How much frustration a ferromagnet on the square-hexagon-dodecagon lattice with centred hexagons survives, J = (J₁, −1, −1, −1)

Spins 1/2 sit on the infinite square-hexagon-dodecagon lattice with centred hexagons. Its 2D cell has 14 sites (A1, A2, B1 to B12), and B8(0,1) is B8 shifted by (0,1) cells. Each cell's 30 bonds form four symmetry classes:
class 1, J₁ > 0: B1–B6, B2–B5, B3–B11, B4–B10, B7–B12, B8–B9 (making dimers)
class 2, J₂ = −1: B1–B8(0,1), B2–B3, B4–B7(−1,0), B5–B11, B6–B9(0,1), B10–B12(−1,0) (making dimers)
class 3, J₃ = −1: B1–B2, B3–B4, B5–B12, B6–B7, B8–B10, B9–B11 (making dimers)
class 4, J₄ = −1: A1–B1, A1–B2, A1–B5, A1–B6, A1–B7, A1–B12, A2–B3, A2–B4, A2–B8, A2–B9, A2–B10, A2–B11 (spokes, making six-arm stars)
H = Σ J Sᵢ·Sⱼ counts each bond once, with ħ = 1. Bound J₁*, the largest J₁ at which the fully polarized state is a ground state.

Bounds are rounded outwards (lower ones down, upper ones up), and a tiny safety margin can shift even round values. Gaps come from the printed bounds.

Let p₁, p₂, p₃, p₄ average the singlet projector Π = 1/4 − S·S by class. A cell's energy exceeds the polarized state's by −6J₁p₁ + 6p₂ + 6p₃ + 12p₄. Three spins obey aΠ₁₂ + bΠ₂₃ ≥ Π₁₃/(1/a + 1/b) for a, b > 0, like conductances in series. The path B1–A1–B6 spans a class-1 bond. Sharing each ferromagnetic coupling among that path's symmetry copies gives 1 to each of its two class-4 bonds. So J₁* ≥ 1/(2 × 1) = 1/2.

To test a magnon, tilt the spins by small angles proportional to u = 1, −1, 3, 5, 5, 5, −5, 3, 5, −3, −3, −5, −5, −5 on A1, A2, B1, B2, B3, B4, B5, B6, B7, B8, B9, B10, B11, B12, changing sign with each step along the second axis. A bond's Π is then proportional to (Δu)², and by class Σ(Δu)² is 4 × 10² = 400, 0, 4 × 2² = 16 and 4 × 2² + 4 × 4² + 4 × 6² = 224. So J₁* ≤ (16 + 224)/400 = 3/5 = 0.6.

A search for compact bound states of two, three or four magnons found none that beats one magnon.

Spread the coefficients of −6J₁p₁ + 6p₂ + 6p₃ + 12p₄ over a cluster to make an operator W, perhaps with added terms whose weights cancel over equivalent places. If W ≥ 0, then summing its symmetry copies shows that no state lies below the polarized one, so J₁* ≥ J₁. Here are two of 24 clusters tried with tuned weights, each the best trade-off of bound and simplicity in its size range:
I, a triangle with two of its six neighbours and two further sites: A1, B1, B6, B2, B7, B3, B4(1,0)
II, a triangle with its six neighbours: A1, B1, B2, B5, B6, B7, B12, B3, B8(0,1)
The table has the best J₁ at which a search by Newton's method certified each, to 0.001, with the number of free weights in brackets.
cluster | sites | equal weights | tuned weights | added pair terms | added four-site terms | gap relative to 0.600 | seconds
I | 7 | 0.374 | 0.499 (1) | none free | none free | 17% | 0.3
II | 9 | 0.599 | 0.599 (4) | 0.599 (7) | 0.599 (42) | 0.17% | 0.2

At J₁ = 0.59, number the sites of II from 1 to 9 and share out these weights evenly:
Π, class 1, total −3.54: −2.34 over 2–5, 3–4; −1.2 over 6–7
Π, class 2, total 6: 6 over 2–9, 3–8
Π, class 3, total 6: 2 over 2–3; 4 over 4–7, 5–6
Π, class 4, total 12: 4 over 1–2, 1–3; 4 over 1–4, 1–5; 4 over 1–6, 1–7
Interval Cholesky factorization proves W ≥ 0.0086 outside the polarized multiplet, where it vanishes, so J₁* ≥ 0.59. The table's 0.599 comes from a separate certificate at that J₁, with equal weights.

The best lower bound is the table's entry for II with equal weights, whose certificate isn't printed. So 0.599 ≤ J₁* ≤ 0.600. The two sides are only 0.001 apart.